The spinless Salpeter equation for a particle of mass 0.5 in a sum of two powers

In the continuum in three dimensions (ħ = c = 1), H = √(p² + 0.25) + V(r), with V = r^(3/2) + 4r. Bound the lowest level E for ℓ = 0, 1 and 3. Gaps are relative to the kinetic energy, without the rest mass.

Bounds are rounded outwards (lower ones down, upper ones up). Gaps and other percentages come from the printed numbers.

Two local substitutes for the root give lower bounds. One is Herbst's inequality, which in the sector ℓ is |p| ≥ C/r with C = 2Γ(ℓ/2 + 1)²/Γ(ℓ/2 + ½)². It's applied after √(p² + 0.25) ≥ s|p| + 0.5√(1 − s²) for any s in [0, 1]. The other uses that the square root is operator monotone: for any φ(r), 0.25 + p² ≥ M = 0.25 + φ′ + (2ℓ + 2)φ/r − φ², so H ≥ V + √M if M ≥ 0. From above, the root lies below each tangent (0.25 + p² + μ²)/(2μ), which gives a Schrödinger operator, and Ritz's method can take it exactly in momentum space. All bounds are proved in interval arithmetic. Brackets show the gap to the best bound on the other side.

For ℓ = 0, where the kinetic energy is about 2.12 (uncertified):
- With C = 2/π and s = 0.97, V + 0.97C/r ≥ 3.371, with its minimum at r ≈ 0.36, and the mass adds about 0.122, so E ≥ 3.49 (68%).
- φ = 1.7r/(0.25 + r²) gives M = 0.25 + 5.1/(0.25 + r²) − 6.29r²/(0.25 + r²)² and E ≥ 4.39 (26%), tightest at r ≈ 0.49.
- φ = 1.5r/(0.25 + r²) + 0.23r/√(0.25 + r²) gives M = 0.25 + 0.69/√(0.25 + r²) + 4.5/(0.25 + r²) − 0.0529r²/(0.25 + r²) − 0.92r²/(0.25 + r²)^(3/2) − 5.25r²/(0.25 + r²)² and E ≥ 4.42 (24%), tightest at r ≈ 0 and 0.47.
- The best φ solves a Klein–Gordon problem: a validated node count shows 0.25 + p² ≥ max(4.61 − V, 0)², so E ≥ 4.61 (15%).
- The nonrelativistic tangent μ = 0.5 adds 0.5 to the level of p² + V, at most 6.852, so E ≤ 7.36 (130%).
- The tangent μ = 2.7 adds about 1.396 to the level of p²/5.4 + V, at most 3.779, so E ≤ 5.18 (27%).
- The radial function e^(−3.1r) has ⟨V⟩ ≈ 2.312 and ⟨p²⟩ = 9.61, so Jensen's inequality would put its kinetic term below 3.141. Its momentum density, ∝ p²/(p² + 9.61)⁴, gives about 2.696, so E ≤ 5.01 (19%).
- Polynomials of 4, 6 and 8 terms times e^(−5r) give E ≤ 4.9394, 4.9385 and 4.9385 (1.4 s).
So 4.61 ≤ E ≤ 4.9385, a gap of 15%. The last Ritz step gained under 0.1% of that.

For ℓ = 1, where the kinetic energy is about 2.99 (uncertified):
- With C = π/2 and s = 0.99, V + 0.99C/r ≥ 5.435, with its minimum at r ≈ 0.55, and the mass adds about 0.071, so E ≥ 5.50 (38%).
- φ = 3r/(0.25 + r²) gives M = 0.25 + 15/(0.25 + r²) − 15r²/(0.25 + r²)² and E ≥ 6.04 (20%), tightest at r ≈ 0.67.
- φ = 1.5r/(0.25 + r²) + 2.5r/(1 + r²) gives M = 0.25 + 7.5/(0.25 + r²) + 12.5/(1 + r²) − 5.25r²/(0.25 + r²)² − 7.5r²/((1 + r²)(0.25 + r²)) − 11.25r²/(1 + r²)² and E ≥ 6.21 (14%), tightest at r ≈ 0.59.
- The best φ gives E ≥ 6.48 (4.9%).
- The nonrelativistic tangent μ = 0.5 adds 0.5 to the level of p² + V, at most 10.060, so E ≤ 10.56 (136%).
- The tangent μ = 3.6 adds about 1.835 to the level of p²/7.2 + V, at most 4.993, so E ≤ 6.83 (12%).
- The radial function r e^(−3.8r) has ⟨V⟩ ≈ 3.204 and ⟨p²⟩ = 14.44, so Jensen's inequality would put its kinetic term below 3.833. Its momentum density, ∝ p⁴/(p² + 14.44)⁶, gives about 3.485, so E ≤ 6.69 (7.0%).
- Polynomials of 4, 6 and 8 terms times r e^(−6r) give E ≤ 6.6267, 6.6262 and 6.6262 (1.6 s).
So 6.48 ≤ E ≤ 6.6262, a gap of 4.9%. The last Ritz step gained under 0.1% of that.

For ℓ = 3, where the kinetic energy is about 4.33 (uncertified):
- With C = 9π/8 and s = 1, V + C/r ≥ 8.332, with its minimum at r ≈ 0.81, so E ≥ 8.33 (20%).
- φ = 12r e^(−r) gives M = 0.25 + 108e^(−r) − 12r e^(−r) − 144r²e^(−2r) and E ≥ 8.97 (5.2%), tightest at r ≈ 0.89.
- φ = 15.3r e^(−r) − 1.36r/(0.25 + r²) gives M = 0.25 − 12.24/(0.25 + r²) + 137.7e^(−r) − 15.3r e^(−r) + 0.8704r²/(0.25 + r²)² + 41.616r²e^(−r)/(0.25 + r²) − 234.09r²e^(−2r) and E ≥ 9.06 (3.1%), tightest at r ≈ 0.93.
- The best φ gives E ≥ 9.146 (1.1%).
- The nonrelativistic tangent μ = 0.5 adds 0.5 to the level of p² + V, at most 15.5545, so E ≤ 16.055 (160%).
- The tangent μ = 4.9 adds about 2.4755 to the level of p²/9.8 + V, at most 6.8790, so E ≤ 9.355 (4.8%).
- The radial function r³ e^(−5.1r) has ⟨V⟩ ≈ 4.392223 and ⟨p²⟩ = 26.01, so Jensen's inequality would put its kinetic term below 5.1245. Its momentum density, ∝ p⁸/(p² + 26.01)¹⁰, gives about 4.853785, so E ≤ 9.247 (2.3%).
- Polynomials of 4, 6 and 8 terms times r³ e^(−8r) give E ≤ 9.19418, 9.19404 and 9.19399 (2.0 s).
So 9.146 ≤ E ≤ 9.19399, a gap of 1.1%. The last Ritz step gained 0.10% of that.

The step from ℓ = 0 to ℓ = 1 is therefore between 1.54 and 2.02.